Ising model on the stacked kagome lattice, with J₁, J₁′, Y and h

The infinite stacked kagome lattice consists of the integer points (x, y, z) with x and y not both even, with metric R² = x² + xy + y² + z². Each site has a spin σ = ±1, and H = Σ J σᵢσⱼ + Σ Y σᵢσⱼσₖσₗ − Σ h σᵢ, counting each pair once, with couplings labelled by symmetry class. Y acts on every image of the square (1,0,0), (0,1,0), (1,0,1), (0,1,1) (2 per site).

class | R² | example | pairs per site
1 | 1 | (1,0,0) to (0,1,0), Δz = 0 | 2
1′ | 1 | (1,0,0) to (1,0,1), Δz = ±1 | 1

Bound the ground-state energy per site, E₀, for (J₁, J₁′, Y, h) = (5, 2, 1, 4), (4, 1, −2, 7) and (4, 2, −2, 1).

With spatial averages M = ⟨σ⟩, C = ⟨σᵢσⱼ⟩ and U = ⟨σᵢσⱼσₖσₗ⟩, the energy per site is E = 2J₁C₁ + J₁′C₁′ + 2YU − hM. An inequality that holds in every state of a small cluster can be averaged over all the cluster's symmetry images. That makes it a linear constraint on these moments in any configuration, periodic or not. Below, a, b, c, … are the values on a cluster's sites, in order, and brackets give the classes of their pairs. Each step adds a constraint that the last optimum violates, and minimizes E again. The steps were picked from a wider search, with the final certificate known.

For (5, 2, 1, 4), E = −4M + 10C₁ + 2C₁′ + 2U. Term by term, E ≥ −18 at the moments (M, C₁, C₁′, U) = (1, −1, −1, −1).
On the pair a (1,0,0), b (1,0,1) [in class 1′], L₁ = ⟨(1−a)(1−b)⟩ = 1 − 2M + C₁′ ≥ 0. It was −2 at the last optimum; now linear programming gives E ≥ −14 at (1, −1, 1, −1).
On (1,0,0), (0,1,0) [in class 1], L₂ = ⟨(1−a)(1−b)⟩ = 1 − 2M + C₁ ≥ 0. It was −2, but (0, −1, −1, −1) still reaches −14.
On the equilateral triangle a (1,0,0), b (0,1,0), c (1,1,0) [all pairs in class 1], ⟨(a+b+c)²⟩ = 3 + 6C₁ ≥ 1, as the sum is odd, so L₃ = 1 + 3C₁ ≥ 0. It was −2; now E ≥ −22/3 at (1/3, −1/3, −1/3, −1).
On the square a (1,0,0), b (0,1,0), c (1,0,1), d (0,1,1), add these lines, whose means follow the arrows:
  ab + cd → 2C₁
  abcd → U
Over 2⁴ states the least sum is −1, so L₄ = 1 + 2C₁ + U ≥ 0. It was −2/3; now E ≥ −6 at (1/3, −1/3, −1/3, −1/3).
The certificate is E + 6 = 2L₁ + 2L₃ + 2L₄, in which no term is negative. From above, a search of periodic cells suggests σ = −1 only at (0,1,0), (1,1,1), with periods (2,0,0), (0,2,0), (0,0,2) (6-site cell). Per cell 8 of 12 and 4 of 6 pairs are antiparallel, which matches the optimum, so E₀ = −6.
Relative to the ordering energy (a uniformly random configuration’s energy minus this one’s), 6, the gap went 200%, 133%, 133%, 22%, 0, and dropping one constraint reopens it to 22% (L₁), 67% (L₃) or 22% (L₄). For general couplings the multipliers are J₁′ on L₁, (h − 2J₁′)/2 on L₂, (4J₁ + 2J₁′ − 8Y − h)/6 on L₃ and 2Y on L₄. Varying h alone, the proof holds for 4 ≤ h ≤ 16.

For (4, 1, −2, 7), E = −7M + 8C₁ + C₁′ − 4U. With L₁ to L₄, E ≥ −28/3 at (1/3, −1/3, −1/3, 1).
On a (1,0,0), b (0,1,0), c (1,1,0), d (1,0,1), e (0,1,1), add:
  −3(a + b + d + e) → −12M
  2(ab + de) + ac + bc → 6C₁
  ad + be → 2C₁′
  ae + bd − (cd + ce) → 0, in a further class 2, with R² = 2
  −2abde → −2U
Over 2⁵ states the least sum is −6, so L₅ = 3 − 6M + 3C₁ + C₁′ − U ≥ 0. It was −4/3; now E ≥ −8 at (1/3, −1/3, 1, 1).
The certificate is E + 8 = (3/2)L₃ + (7/6)L₅ + (1/6)(1 − C₁′) + (17/6)(1 − U). Take σ = −1 only where y ≡ 0 mod 2 (3-site cell). Per cell 4 of 6 and 0 of 3 pairs are antiparallel, which matches the optimum, so E₀ = −8.
Relative to the ordering energy, 8, the gap went 17%, 0, and dropping one constraint reopens it to 38% (L₃) or 17% (L₅). As M = 1/3 + (1/6)L₃ − (1/6)L₅ − (1/6)(1 − C₁′) + (1/6)(1 − U), any configuration within ε of E₀ has 1/3 − ε ≤ M ≤ 1/3 + (1/9)ε.

For (4, 2, −2, 1), E = −M + 8C₁ + 2C₁′ − 4U. With L₁ to L₅, E ≥ −26/3 at (0, −1/3, −1, 1).
The certificate is E + 26/3 = (5/2)L₃ + (1/6)L₅ + (11/6)(1 + C₁′) + (23/6)(1 − U). Take σ = −1 only where x + z ≡ 0 mod 2 (6-site cell). Per cell 8 of 12 and 6 of 6 pairs are antiparallel, which matches the optimum, so E₀ = −26/3.
Relative to the ordering energy, 26/3, dropping one constraint reopens the gap to 58% (L₃). Dropping just L₅ costs nothing. The simpler choice of σ = −1 only where y ≡ 0 mod 2 (3-site cell) has moments (1/3, −1/3, 1, 1), so the certificate's nonzero term is 1 + C₁′ = 2, and it lies (11/6)·2 = 11/3 above the lower bound.

The searches whose results were kept took 0.8 s.